Local energies for two electrons on a wheel with six spokes

The bonds ⟨ij⟩ are 1–2, 1–6, 1–7, 2–3, 2–7, 3–4, 3–7, 4–5, 4–7, 5–6, 5–7, 6–7. An up and a down electron hop with amplitude −t, and have energy U on the same site and V on bonded sites. Enclose the lowest eigenvalue E₀ for
  (a) t = 1; U = 8; V = −2
  (b) t = 2 on 1–2, 1–6, 2–3, 3–4, 4–5, 5–6 and 1 elsewhere; U = 4; V = −4
  (c) t = 1; U = −8; V = −4

Bounds are rounded outwards (lower ones down, upper ones up). Percentages come from the rounded numbers as printed.

(a) Let ψ depend on the particles' sites, in the order named. No off-diagonal element is positive, so by Perron–Frobenius some ground state is nonnegative and has every symmetry. Up to the site permutations (1 2 3 4 5 6) and (1 3)(4 6), and exchanging the electrons, the amplitudes (with their weights) are ψ₁ on [1,1] (6), ψ₂ on [1,2] (12), ψ₃ on [1,3] (12), ψ₄ on [1,4] (6), ψ₅ on [1,7] (12), ψ₆ on [7,7] (1). The weight w counts the configurations that share an amplitude. H is symmetric for the squared norm Σ wψ², and ⟨H⟩ = Σ wψ(Hψ)/Σ wψ². On the amplitudes, H acts as
  (Hψ)₁ = 8ψ₁ − 4ψ₂ − 2ψ₅
  (Hψ)₂ = −2ψ₁ − 2ψ₂ − 2ψ₃ − 2ψ₅
  (Hψ)₃ = −2ψ₂ − 2ψ₄ − 2ψ₅
  (Hψ)₄ = −4ψ₃ − 2ψ₅
  (Hψ)₅ = −ψ₁ − 2ψ₂ − 2ψ₃ − ψ₄ − 4ψ₅ − ψ₆
  (Hψ)₆ = −12ψ₅ + 8ψ₆
The row sums are 2, −8, −6, −6, −11, −4, so E₀ ≥ −11 (Gershgorin).

For any positive ψ, the lowest level is a weighted average of the entry-by-entry ratios Hψ/ψ, as the overlap of ψ with that nonnegative ground state shows. So the least ratio is a lower bound (Barta), while ⟨H⟩ is an upper bound. ψ = (2, 4, 4, 4, 6, 5) gives Hψ = (−12, −32, −28, −28, −51, −32), with ratios −6, −8, −7, −7, −8.5, −6.4. The least gives E₀ ≥ −17/2 = −8.5, and ⟨H⟩ = (−144 − 1536 − 1344 − 672 − 3672 − 160)/(24 + 192 + 192 + 96 + 432 + 25) = −7528/961 ≤ −7.8335.

ψ = (4, 8, 7, 7, 13, 10) gives Hψ = (−26, −64, −56, −54, −103, −76), with ratios of about −6.5, −8, −8, −7.71, −7.92, −7.6. The least gives E₀ ≥ −8, and ⟨H⟩ = (−624 − 6144 − 4704 − 2268 − 16068 − 760)/(96 + 768 + 588 + 294 + 2028 + 100) ≤ −7.8905.

ψ = (19, 41, 36, 35, 66, 50) gives Hψ = (−144, −324, −284, −276, −522, −392), with ratios of about −7.58, −7.90, −7.89, −7.89, −7.91, −7.84. The least gives E₀ ≥ −87/11 ≥ −7.9091, and ⟨H⟩ = (−16416 − 159408 − 122688 − 57960 − 413424 − 19600)/(2166 + 20172 + 15552 + 7350 + 52272 + 2500) ≤ −7.8940.

Hence −7.9091 ≤ E₀ ≤ −7.8940, a gap of 0.26% of the trial energy's depth below the best unsymmetrized configuration (at −2). Numerically (uncertified) E₀ ≈ −7.8942, so the lower bound has 99% of the slack.

(b) Now
  (Hψ)₁ = 4ψ₁ − 8ψ₂ − 2ψ₅
  (Hψ)₂ = −4ψ₁ − 4ψ₂ − 4ψ₃ − 2ψ₅
  (Hψ)₃ = −4ψ₂ − 4ψ₄ − 2ψ₅
  (Hψ)₄ = −8ψ₃ − 2ψ₅
  (Hψ)₅ = −ψ₁ − 2ψ₂ − 2ψ₃ − ψ₄ − 8ψ₅ − ψ₆
  (Hψ)₆ = −12ψ₅ + 4ψ₆
The row sums are −6, −14, −10, −10, −15, −8, so E₀ ≥ −15.

ψ = (3, 4, 3, 3, 5, 4) gives Hψ = (−30, −50, −38, −34, −64, −44), with ratios of about −10, −12.5, −12.67, −11.33, −12.8, −11. The least gives E₀ ≥ −64/5 = −12.8, and ⟨H⟩ = (−540 − 2400 − 1368 − 612 − 3840 − 176)/(54 + 192 + 108 + 54 + 300 + 16) = −2234/181 ≤ −12.3425.

ψ = (10, 15, 12, 11, 20, 15) gives Hψ = (−120, −188, −144, −136, −250, −180), with ratios of about −12, −12.53, −12, −12.36, −12.5, −12. The least gives E₀ ≥ −188/15 ≥ −12.5334, and ⟨H⟩ = (−7200 − 33840 − 20736 − 8976 − 60000 − 2700)/(600 + 2700 + 1728 + 726 + 4800 + 225) ≤ −12.3807.

ψ = (23, 35, 27, 25, 47, 35) gives Hψ = (−282, −434, −334, −310, −583, −424), with ratios of about −12.26, −12.4, −12.37, −12.4, −12.40, −12.11. The least gives E₀ ≥ −583/47 ≥ −12.4043, and ⟨H⟩ = (−38916 − 182280 − 108216 − 46500 − 328812 − 14840)/(3174 + 14700 + 8748 + 3750 + 26508 + 1225) ≤ −12.3838.

Hence −12.4043 ≤ E₀ ≤ −12.3838, a gap of 0.24% of the trial energy's depth below the best unsymmetrized configuration (at −4). Numerically E₀ ≈ −12.3840, so the lower bound has over 99% of the slack.

(c) Now
  (Hψ)₁ = −8ψ₁ − 4ψ₂ − 2ψ₅
  (Hψ)₂ = −2ψ₁ − 4ψ₂ − 2ψ₃ − 2ψ₅
  (Hψ)₃ = −2ψ₂ − 2ψ₄ − 2ψ₅
  (Hψ)₄ = −4ψ₃ − 2ψ₅
  (Hψ)₅ = −ψ₁ − 2ψ₂ − 2ψ₃ − ψ₄ − 6ψ₅ − ψ₆
  (Hψ)₆ = −12ψ₅ − 8ψ₆
The row sums are −14, −10, −6, −6, −13, −20, so E₀ ≥ −20.

ψ = (3, 2, 1, 1, 2, 5) gives Hψ = (−36, −20, −10, −8, −27, −64), with ratios −12, −10, −10, −8, −13.5, −12.8. The least gives E₀ ≥ −27/2 = −13.5, and ⟨H⟩ = (−648 − 480 − 120 − 48 − 648 − 320)/(54 + 48 + 12 + 6 + 48 + 25) = −2264/193 ≤ −11.7305.

ψ = (7, 4, 2, 2, 6, 17) gives Hψ = (−84, −46, −24, −20, −74, −208), with ratios of about −12, −11.5, −12, −10, −12.33, −12.24. The least gives E₀ ≥ −37/3 ≥ −12.3334, and ⟨H⟩ = (−3528 − 2208 − 576 − 240 − 5328 − 3536)/(294 + 192 + 48 + 24 + 432 + 289) ≤ −12.0531.

ψ = (31, 17, 9, 8, 29, 85) gives Hψ = (−374, −206, −108, −94, −350, −1028), with ratios of about −12.06, −12.12, −12, −11.75, −12.07, −12.09. The least gives E₀ ≥ −206/17 ≥ −12.1177, and ⟨H⟩ = (−69564 − 42024 − 11664 − 4512 − 121800 − 87380)/(5766 + 3468 + 972 + 384 + 10092 + 7225) ≤ −12.0738.

Hence −12.1177 ≤ E₀ ≤ −12.0738, a gap of 1.1% of the trial energy's depth below the best unsymmetrized configuration (at −8). Numerically E₀ ≈ −12.0740, so the lower bound has over 99% of the slack.